Delsarte–Yudin bounds for 17 particles on a circle with the attractive–repulsive power law r⁴ − 8r

N = 17 classical particles lie on the unit circle in ℝ², and r is the chord between two. The energy E sums r⁴ − 8r over all 136 pairs, and E₀ is its minimum. Particles may coincide.

Bounds are rounded outwards (lower ones down, upper ones up). Gaps and the slack on the trial come from the printed bounds.

Write r⁴ − 8r as f(t), with t = x·y = 1 − r²/2. For a pair at the angle θ put P_k(t) = cos kθ. By the addition theorem, each structure factor S_k = 1 + (2/17) Σ_pairs P_k(t) is a sum of squares. For h = Σ c_k P_k,
E = 144.5 c₀ − 8.5 h(1) + Σ_pairs (f − h) + 8.5 Σ_(k≥1) c_k S_k,
so E₀ ≥ 144.5 c₀ − 8.5 h(1) if h ≤ f and c₁, c₂, … ≥ 0. Numerically f = −4.19 − 1.21 P₁ + 3.36 P₂ + 0.582 P₃ + 0.323 P₄ + 0.206 P₅ + 0.142 P₆ + … The negative P₁ term rules out h = f.

Linear programs find h, and interval arithmetic proves h ≤ f. The dual optimum (uncertified) gives a particle w partners at each contact point t, and its first negative S_k shows the least degree worth trying next.
degree | t (w) with w ≥ 0.01 | f(t) | lower bound | next S_k ≤ −0.002 (k ≤ 30) | seconds
1 | 0.206 (16) | −7.56 | −1029 | S₂ = −14 | 0.02
2 | 0.685 (16) | −5.953 | −810 | S₃ = −11 | 0.04
3 | −0.135 (4.9), 0.818 (11.1) | −6.9, −4.694 | −730.9 | S₄ = −3.3 | 0.04
4 | −0.011 (5.5), 0.847 (10.5) | −7.287, −4.332 | −728.8 | S₅ = −9.2 | 0.03
5 | 0.148 (6.9), 0.9 (9.1) | −7.539, −3.538 | −716.5 | S₆ = −12 | 0.04
7 | −0.142 (3.4), 0.485 (5.5), 0.932 (7.1) | −6.874, −7.058, −2.932 | −707.1 | S₈ = −7.9 | 0.04
9 | −0.351 (1.7), 0.154 (3.8), 0.653 (4.9), 0.951 (5.7) | −5.849, −7.543, −6.183, −2.495 | −702.3 | S₁₀ = −6.5 | 0.08
12 | −0.361 (1.3), 0.023 (2.7), 0.439 (3.4), 0.779 (4.1), 0.968 (4.5) | −5.79, −7.365, −7.215, −5.123, −2.02 | −699.4 | S₁₃ = −5.9 | 0.07
30 | −0.542 (0.25), …, 0.768 (1.7), 0.874 (1.9), 0.947 (2), 0.988 (2) | −4.538, …, −5.234, −3.952, −2.593, −1.239 | −696.9 | – | 0.1

The best of 300 descents has, numerically, 9 kinds of site, with t from −0.903 to 0.987. Its S_k start 8.5, 0.30, 0.55, 0.14, 0.13, 0.086. Its verified energy gives −696.9 ≤ E₀ ≤ −677.9. Random positions average −569.3, so the correlation energy (the amount that the upper bound saves) is 108.6. Relative to the correlation energy, the gap is 323% at degree 1, 122% at 2, 49% at 3, 47% at 4, 36% at 5, 27% at 7, 22% at 9, 20% at 12 and 17% at 30.

A short certificate is exactly
h = −4.928 + 2.33 P₂ + 1.13 P₃ + 0.22 P₅ + 0.12 P₆ + 0.03 P₇ + 0.04 P₈ + 0.03 P₉,
with h ≤ f proved on 14 subintervals. It has h(1) = −1.028 against f(1) = 0, so E₀ ≥ −703.4. Its slack on the trial is 25.5. From unrounded values, the S_k supply 46.1% of that, including S₂ (23.8%) and S₃ (20.9%). The table shares out the rest, assigning the trial's pairs to the nearest local minimum of f − h.
t | P₂, P₃, P₅, P₆, P₇, P₈, P₉ | f | h | pairs | share of slack
−0.343 | −0.765, 0.868, −0.984, 0.505, 0.637, −0.943, 0.009 | −5.897 | −5.903 | 23 | 34.1%
0.16 | −0.949, −0.464, 0.72, −0.57, −0.902, 0.281, 0.992 | −7.547 | −7.559 | 24 | 1.9%
0.645 | −0.168, −0.862, −0.356, 0.485, 0.981, 0.781, 0.026 | −6.237 | −6.252 | 37 | 3.7%
0.948 | 0.797, 0.564, −0.049, −0.364, −0.642, −0.852, −0.974 | −2.569 | −2.570 | 52 | 14.2%

The same h gives E₀ ≥ −2.464N² + 0.514N for every N.
N | lower | upper
15 | −546.7 | −527.3
16 | −622.6 | −600.3
17 | −703.4 | −677.9
18 | −789.1 | −760.2
19 | −879.8 | −847.3